Weighted cluster bounds for the pair-hopping model on the cross-linked ladder at n = 7/6

Spin-½ electrons move on an infinite one-dimensional lattice with sites A and B in each cell. Each cell's bonds, with the far end's cell offset in brackets, are of three types:
  α (legs): A–A(1), B–B(1), with t = 1, W = 2
  β (rungs): A–B, with t = 1, W = 2
  γ (diagonals): A–B(1), B–A(1), with t = −0.2, W = 0.08
Each site has five bonds.

  H = Σ_bonds [−t T_ij − W P_ij] + Σ_sites U d_i,

with T_ij = Σ_σ (c†_iσ c_jσ + h.c.), n_i = n_i↑ + n_i↓, d_i = n_i↑ n_i↓ and P_ij = c†_i↑ c†_i↓ c_j↓ c_j↑ + h.c. Here U = 4. There are n = 7/6 electrons per site, or 7/3 per cell, and e is the ground-state energy per site. How well do clusters of 2 to 8 sites bound e from below?

Bounds are rounded outwards (lower ones down, upper ones up), and levels are rounded down unless marked “about”. Unless stated otherwise, gaps and percentages come from the printed numbers.

Single bonds. Sharing each site's terms equally among its bonds writes H − μ Σ n_i, with μ = 4, as a sum of two-site operators h.
  α, 2 per cell: h = −T_12 − 2 P_12 + 0.8(d_1 + d_2) − 0.8(n_1 + n_2). With N = 0 to 4 electrons the lowest levels are 0, −1.8, −2.2 − 0.2√109 ≥ −4.2881, −2.6 and −1.6.
  β, 1 per cell: the same h as α.
  γ, 2 per cell: h = 0.2 T_12 − 0.08 P_12 + 0.8(d_1 + d_2) − 0.8(n_1 + n_2). The levels are 0, −1, −1.24 − 0.04√181 ≥ −1.7782, −1.8 and −1.6.
A cell has ⟨Σ n_i⟩ = 7/3, so e ≥ [2 × (−4.2881) − 4.2881 + 2 × (−1.8) + 4 × 7/3]/2 ≥ −3.5655.

Upper bounds come from trial states. Uncorrelated sites, filled at random so as to minimize just the on-site terms, have energy 2/3. A BCS state (on-site pair amplitudes up to 0.10) gives e ≤ −0.4131. Matrix-product states of bond dimension 16, 40 and 100 give e ≤ −0.3890, −0.4682 and −0.4979. A gap is the distance from a lower bound to −0.4979, relative to the energy 2/3 + 0.4979 ≈ 1.1646 gained over the uncorrelated sites.

Anderson's clusters. Averaging a ground state over the lattice's symmetries keeps its energy and gives equivalent terms equal means. All sites are equivalent. So if a cluster operator h has the same total coefficient, for each type of term, as one cell of H − μ Σ n_i, then 2e − (7/3)μ = ⟨h⟩, which is at least the lowest level λ of h over all sectors of particle number and Sᶻ. Each bound has its own best μ, and a cluster's means refer to a mixture of the lowest states of h with the right density. The table gives the lower bound on e when each total is shared equally, and when the shares are optimized. Sites are named by position, so B1 is site B of cell 1.
row | sites | shape | bonds | largest sector | equal weights | optimized | gap | seconds
(a) | A0 B0 A1 | triangle | 1α 1β 1γ | 9 | −1.9908 | −1.7958 | 111% | <0.1
(b) | A0 B0 A1 B1 | complete graph | 2α 2β 2γ | 36 | −1.3156 | −1.3156 | 70% | <0.1
(c) | A0 B0 A1 B1 A2 | five triangles | 3α 2β 3γ | 100 | −1.0675 | −0.8420 | 30% | 0.4
(d) | A0 B0 A1 B1 A2 B2 | eight triangles | 4α 3β 4γ | 400 | −0.8292 | −0.7548 | 22% | 0.3
(e) | A0 B0 A1 B1 A2 B2 A3 | nine triangles | 5α 3β 5γ | 1225 | −0.8658 | −0.7073 | 18% | 3
(f) | A0 B0 A1 B1 A2 B2 A3 B3 | twelve triangles | 6α 4β 6γ | 4900 | −0.7453 | −0.6529 | 13% | 4
With equal weights (e) loses to some smaller cluster. Optimized, (e) with 7 sites beats every equal-weight row.

Number the sites as listed, from 1. Row (a) has bonds α 13, β 12, γ 23. Its optimized weights, at μ = 3.22, round to
  h = −2 T_13 − T_12 + 0.4 T_23 − 4 P_13 − 2 P_12 − 0.16 P_23 + 4.18 d_1 + 0.54 d_2 + 3.28 d_3 − 3.9 n_1 + 0.31 n_2 − 2.85 n_3.
With 0, 1, 2, … electrons the lowest levels are about 0.00, −5.50, −11.104, −11.104, −11.105, −7.73, −4.88. The proved minimum gives e ≥ [−11.1053 + 3.22 × 7/3]/2 ≥ −1.7960. A separate certificate, not shown, has less rounded coefficients, and its own minimum over all particle numbers gives −1.7958.

Row (c) has bonds α 13 24 35, β 12 34, γ 14 23 45. Its optimized weights, at μ = 3.2, round to
  h = −0.95 T_13 − 0.42 T_24 − 0.63 T_35 − 0.42 T_12 − 0.58 T_34 − 0.02 T_14 + 0.21 T_23 + 0.21 T_45 − 1.86 P_13 − 0.02 P_24 − 2.12 P_35 + 0.01 P_12 − 2.01 P_34 − 0.14 P_14 − 0.74 P_23 + 0.72 P_45 + 1.11 d_1 + 0.32 d_2 + 5.02 d_3 + 0.61 d_4 + 0.94 d_5 − 0.81 n_1 − 0.4 n_2 − 3.93 n_3 − 0.43 n_4 − 0.83 n_5.
The levels are about 0.00, −4.37, −7.21, −8.13, −8.97, −9.155, −9.157, −9.121, −9.01, −6.94, −4.80. The proved minimum gives e ≥ [−9.1567 + 3.2 × 7/3]/2 ≥ −0.8451. A separate certificate with less rounded coefficients gives −0.8420.

Row (d) has bonds α 13 24 35 46, β 12 34 56, γ 14 23 36 45. Its optimized weights, at μ = 3.5, round to
  h = −2(T_13 + T_24 + T_35 + T_46)/4 − 0.44(T_12 + T_56)/2 − 0.56 T_34 + 0.4(T_14 + T_23 + T_36 + T_45)/4 − 4(P_13 + P_24 + P_35 + P_46)/4 − 0.74(P_12 + P_56)/2 − 1.26 P_34 − 0.16(P_14 + P_23 + P_36 + P_45)/4 + 3.33(d_1 + d_2 + d_5 + d_6)/4 + 4.67(d_3 + d_4)/2 − 2.95(n_1 + n_2 + n_5 + n_6)/4 − 4.05(n_3 + n_4)/2.
The levels are about 0.00, −2.76, −5.39, −6.78, −8.27, −9.00, −9.676, −9.676, −9.676, −9.31, −9.07, −7.49, −6.00. The proved minimum gives e ≥ [−9.6765 + 3.5 × 7/3]/2 ≥ −0.7550. A separate certificate with less rounded coefficients gives −0.7548.

Row (f) has bonds α 13 24 35 46 57 68, β 12 34 56 78, γ 14 23 36 45 58 67. In its certificate, at μ = 2.92, h is the sum over rows of the coefficient times the average of the operators.
operators | equal share | mean at equal shares (uncertified) | optimized coefficient, rounded
T_ij on α bonds, total −2:
  T_13, T_24, T_57, T_68 | 2/3 | 1.39 | −1.07
  T_35, T_46 | 1/3 | 1.01 | −0.93
T_ij on β bonds, total −1:
  T_12, T_78 | 1/2 | 0.63 | −0.24
  T_34, T_56 | 1/2 | 0.20 | −0.76
T_ij on γ bonds, total 0.4:
  T_14, T_23, T_58, T_67 | 2/3 | −0.30 | 0.16
  T_36, T_45 | 1/3 | 0.16 | 0.24
d_i, total 8:
  d_1, d_2, d_7, d_8 | 1/2 | 0.35 | 1.83
  d_3, d_4, d_5, d_6 | 1/2 | 0.31 | 6.17
P_ij on α bonds, total −4:
  P_13, P_24, P_57, P_68 | 2/3 | 0.26 | −2.24
  P_35, P_46 | 1/3 | 0.19 | −1.76
P_ij on β bonds, total −2:
  P_12, P_78 | 1/2 | 0.11 | −0.4
  P_34, P_56 | 1/2 | 0.08 | −1.6
P_ij on γ bonds, total −0.16:
  P_14, P_23, P_58, P_67 | 2/3 | 0.08 | 0
  P_36, P_45 | 1/3 | 0.06 | −0.16
n_i, total −5.84:
  n_1, n_2, n_7, n_8 | 1/2 | 1.21 | −1.16
  n_3, n_4, n_5, n_6 | 1/2 | 1.12 | −4.68
The levels are about 0.00, −1.93, −3.95, −5.15, −6.42, −7.01, −7.66, −7.90, −8.121, −8.122, −8.118, −7.82, −7.61, −7.09, −6.62, −5.10, −3.68. The proved minimum gives e ≥ [−8.1216 + 2.92 × 7/3]/2 ≥ −0.6542. A separate certificate with less rounded coefficients gives −0.6529. Equal weights let ⟨T_36⟩ exceed ⟨T_14⟩ by 0.46, and the optimum brings both to about −0.15.

Reweighting (f) gains 0.0924, or 37% of its gap at equal weights. By the unrounded bounds of separate runs, reweighting only T_ij gives 68% of that gain, only P_ij gives 7%, only n_i gives 6% and only d_i gives 2%. Reweighting all but T_ij gives 51%, all but P_ij gives 87%, all but n_i gives 70% and all but d_i gives 71%.

The gap 0.1550 of (f) splits among the terms of H by the difference of their uncertified means:
term | coefficient per site | mean in the bound | in the best trial state | part of the gap
T_ij on α bonds | −1 | 1.1580 | 0.9715 | 0.187
T_ij on β bonds | −0.5 | 0.5460 | 0.6944 | −0.074
T_ij on γ bonds | 0.2 | −0.1485 | −0.1724 | −0.005
d_i | 4 | 0.3256 | 0.3221 | −0.014
P_ij on α bonds | −2 | 0.1942 | 0.1521 | 0.084
P_ij on β bonds | −1 | 0.1012 | 0.1244 | −0.023
P_ij on γ bonds | −0.08 | 0.0604 | 0.0578 | 0.0002

Result: −0.6529 ≤ e ≤ −0.4979, a gap of 13%. The lower bound comes from the separate certificate for row (f). The best mean-field energy found, −0.4131, is too high by 0.0848 to 0.2398.